Superlattice of three kinds of layer, with ε₁, ε₂, ε₃, ε₄, ε₅, ε₆, ε₇, ε₈ and ε₉

An infinite stack has layers of kinds A, B and C. A bracket is 1 if the layers that end at i match it, forwards or backwards, and 0 otherwise, where a dot matches any layer. The energy is the sum over i of w = ε₁[B] + ε₂[C] + ε₃[AB] + ε₄[AC] + ε₅[BC] + ε₆[A.A] + ε₇[ABA] + ε₈[ACB] + ε₉[BAC]. Bound the least energy per layer, E₀, over all sequences, for (ε₁, ε₂, ε₃, ε₄, ε₅, ε₆, ε₇, ε₈, ε₉) = (−2, −1, −1, −2, −1, 1, −1, −2, 2), (3, −1, −3, 5, −2, 3, 1, −2, 1) and (3, 2, −2, 2, 1, 2, 1, 2, −1).

A sequence is a walk v → v′ on 9 states, the last two symbols, and w(x) is the cost of appending x. For any function u, u(v′) − u(v) telescopes, so E₀ ≥ min [w + u(v′) − u(v)] over all steps. Any cycle's mean cost is an upper bound, and the best u reaches the minimum mean cycle.

For (−2, −1, −1, −2, −1, 1, −1, −2, 2), no step is cheaper than appending B to AC, so E₀ ≥ −2 − 1 − 2 = −5. Howard's policy iteration chooses one step p from each state, at first the cheapest. It keeps the best cycle, reroutes the states that miss it, and solves u(v) = w − (cycle mean) + u(v′) along p. The next round takes the steps of least w + u(v′). The table gives each round's p, after rerouting, and its u.

v | w(A) | w(B) | w(C) | p₁ | u₁ | p₂ | u₂ | p₃ | u₃
AA | 1 | −3 | −3 | B | −1 | C | 1/2 | C | 1/2
AB | −1 | −2 | −2 | B | 0 | C | 3/2 | C | 3/2
AC | −1 | −5 | −1 | B | −3 | B | 0 | B | 0
BA | 0 | −3 | −1 | B | −1 | C | 5/2 | B | 2
BB | −1 | −2 | −2 | B | 0 | C | 3/2 | C | 3/2
BC | −4 | −3 | −1 | A | −6 | A | 0 | A | 0
CA | 0 | −1 | −3 | C | −4 | C | 1/2 | C | 1/2
CB | −1 | −2 | −2 | B | 0 | C | 3/2 | C | 3/2
CC | −2 | −3 | −1 | B | −1 | A | 2 | A | 2

Gaps are relative to the full range of the energy per layer, from the minimum to the maximum mean cycle, 9/2.
Round 1: repeating (B) gives E₀ ≤ −2. A worst step, AB → BC, gives E₀ ≥ −2 − 6 = −8, a gap of 133%.
Round 2: repeating (BCAC) gives E₀ ≤ −7/2. The worst step, BA → AB, gives E₀ ≥ −3 + 3/2 − 5/2 = −4, a gap of 11%.
Round 3: repeating (BCAC) gives E₀ ≤ −7/2. Take u = u₃. Then no excess Δ = w + u(v′) − u(v) + 7/2 is negative:

v | u | Δ(A) | Δ(B) | Δ(C)
AA | 1/2 | 9/2 | 3/2 | 0
AB | 3/2 | 3 | 3/2 | 0
AC | 0 | 3 | 0 | 9/2
BA | 2 | 2 | 0 | 1/2
BB | 3/2 | 3 | 3/2 | 0
BC | 0 | 0 | 2 | 9/2
CA | 1/2 | 7/2 | 7/2 | 0
CB | 3/2 | 3 | 3/2 | 0
CC | 2 | 0 | 0 | 5/2

Δ vanishes along BC → CA → AC → CB → BC, which repeats (ACBC), so E₀ = (ε₁ + 2ε₂ + 2ε₄ + 2ε₅ + 2ε₈)/4 = −7/2. No other cycle ties. A cheapest fault, …(ACBC) ACBBC (ACBC)…, pays 3/2 on CB → BB. Now vary ε₆ alone. As E₀ is concave, certificates at the crossings and limits (not shown) prove the whole table.

a ground state | E₀ | range
(A) | ε₆ | ε₆ ≤ −5
(AB) | (ε₆ − 5)/2 | −5 ≤ ε₆ ≤ −2
(ACBC) | −7/2 | ε₆ ≥ −2

For (3, −1, −3, 5, −2, 3, 1, −2, 1), no step is cheaper than appending C to AB, so E₀ ≥ −1 − 2 = −3.

v | w(A) | w(B) | w(C) | p₁ | u₁ | p₂ | u₂ | p₃ | u₃ | p₄ | u₄
AA | 3 | 0 | 4 | B | −1 | B | −1 | B | 5/4 | B | 5/4
AB | 1 | 3 | −3 | C | −2 | C | −2 | C | 0 | C | 0
AC | 8 | −1 | −1 | B | −2 | B | −3 | B | −1/4 | B | −1/4
BA | 0 | 0 | 5 | A | 0 | B | −1 | B | 5/4 | B | 5/4
BB | −3 | 3 | −3 | A | −2 | A | −3 | A | −1/2 | A | −1/2
BC | 3 | 1 | −1 | C | 0 | C | 0 | B | 7/4 | B | 7/4
CA | 0 | 1 | 4 | A | 0 | A | 0 | A | 5/2 | B | 9/4
CB | −3 | 3 | −3 | A | −2 | A | −3 | A | −1/2 | A | −1/2
CC | 5 | 1 | −1 | C | 0 | C | 0 | B | 7/4 | B | 7/4

Gaps are relative to the full range, 29/4.
Round 1: repeating (C) gives E₀ ≤ −1. The worst step, BA → AB, gives E₀ ≥ −2, a gap of 14%.
Round 2: repeating (C) gives E₀ ≤ −1. A worst step, BC → CB, gives E₀ ≥ 1 − 3 = −2, a gap of 14%.
Round 3: repeating (CBAB) gives E₀ ≤ −5/4. The worst step, CA → AB, gives E₀ ≥ 1 − 5/2 = −3/2, a gap of 3.4%.
Round 4: repeating (CBAB) gives E₀ ≤ −5/4. Take u = u₄. Then no excess Δ = w + u(v′) − u(v) + 5/4 is negative:

v | u | Δ(A) | Δ(B) | Δ(C)
AA | 5/4 | 17/4 | 0 | 15/4
AB | 0 | 7/2 | 15/4 | 0
AC | −1/4 | 47/4 | 0 | 9/4
BA | 5/4 | 5/4 | 0 | 19/4
BB | −1/2 | 0 | 17/4 | 1/2
BC | 7/4 | 19/4 | 0 | 1/4
CA | 9/4 | 1/4 | 0 | 11/4
CB | −1/2 | 0 | 17/4 | 1/2
CC | 7/4 | 27/4 | 0 | 1/4

Δ vanishes along CB → BA → AB → BC → CB, which repeats (ABCB), so E₀ = (2ε₁ + ε₂ + 2ε₃ + 2ε₅)/4 = −5/4. No other cycle ties. A cheapest fault, …(ABCB) ABCCB (ABCB)…, pays 1/4 on BC → CC. Now vary ε₄ alone.

a ground state | E₀ | range
(AC) | 1 + ε₄ | ε₄ ≤ −11/2
(ACBC) | (2ε₄ − 7)/4 | −11/2 ≤ ε₄ ≤ 1/2
(ABCACB) | (ε₄ − 5)/3 | 1/2 ≤ ε₄ ≤ 5/4
(ABCB) | −5/4 | ε₄ ≥ 5/4

For (3, 2, −2, 2, 1, 2, 1, 2, −1), no step is cheaper than appending A to BB, so E₀ ≥ −2.

v | w(A) | w(B) | w(C) | p₁ | u₁ | p₂ | u₂
AA | 2 | 1 | 4 | B | 0 | B | 0
AB | 1 | 3 | 3 | A | −1/3 | B | −1/2
AC | 4 | 6 | 2 | C | 2 | C | 2
BA | 0 | 1 | 3 | A | −2/3 | A | −1/2
BB | −2 | 3 | 3 | A | −10/3 | A | −3
BC | 4 | 4 | 2 | C | 2 | B | 1/2
CA | 0 | 0 | 4 | A | −2/3 | B | −1
CB | −2 | 3 | 3 | A | −10/3 | A | −3
CC | 2 | 4 | 2 | A | 2/3 | B | 1/2

Gaps are relative to the full range, 15/4.
Round 1: repeating (BAA) gives E₀ ≤ 2/3. The worst step, BC → CB, gives E₀ ≥ 4 − 10/3 − 2 = −4/3, a gap of 53%.
Round 2: repeating (BBAA) gives E₀ ≤ 1/2. Take u = u₂. Then no excess Δ = w + u(v′) − u(v) − 1/2 is negative:

v | u | Δ(A) | Δ(B) | Δ(C)
AA | 0 | 3/2 | 0 | 11/2
AB | −1/2 | 1/2 | 0 | 7/2
AC | 2 | 1/2 | 1/2 | 0
BA | −1/2 | 0 | 1/2 | 5
BB | −3 | 0 | 5/2 | 6
BC | 1/2 | 2 | 0 | 3/2
CA | −1 | 1/2 | 0 | 13/2
CB | −3 | 0 | 5/2 | 6
CC | 1/2 | 0 | 0 | 3/2

Δ vanishes along BB → BA → AA → AB → BB, which repeats (AABB), so E₀ = (ε₁ + ε₃)/2 = 1/2. No other cycle ties. A cheapest fault, …(AABB) ABB (AABB)…, pays 1/2 on BA → AB. Now vary ε₅ alone.

a ground state | E₀ | range
(BC) | (5 + 2ε₅)/2 | ε₅ ≤ −3
(ABCB) | (2 + ε₅)/2 | −3 ≤ ε₅ ≤ −2
(AABCB) | (4 + 2ε₅)/5 | −2 ≤ ε₅ ≤ −3/4
(AABB) | 1/2 | ε₅ ≥ −3/4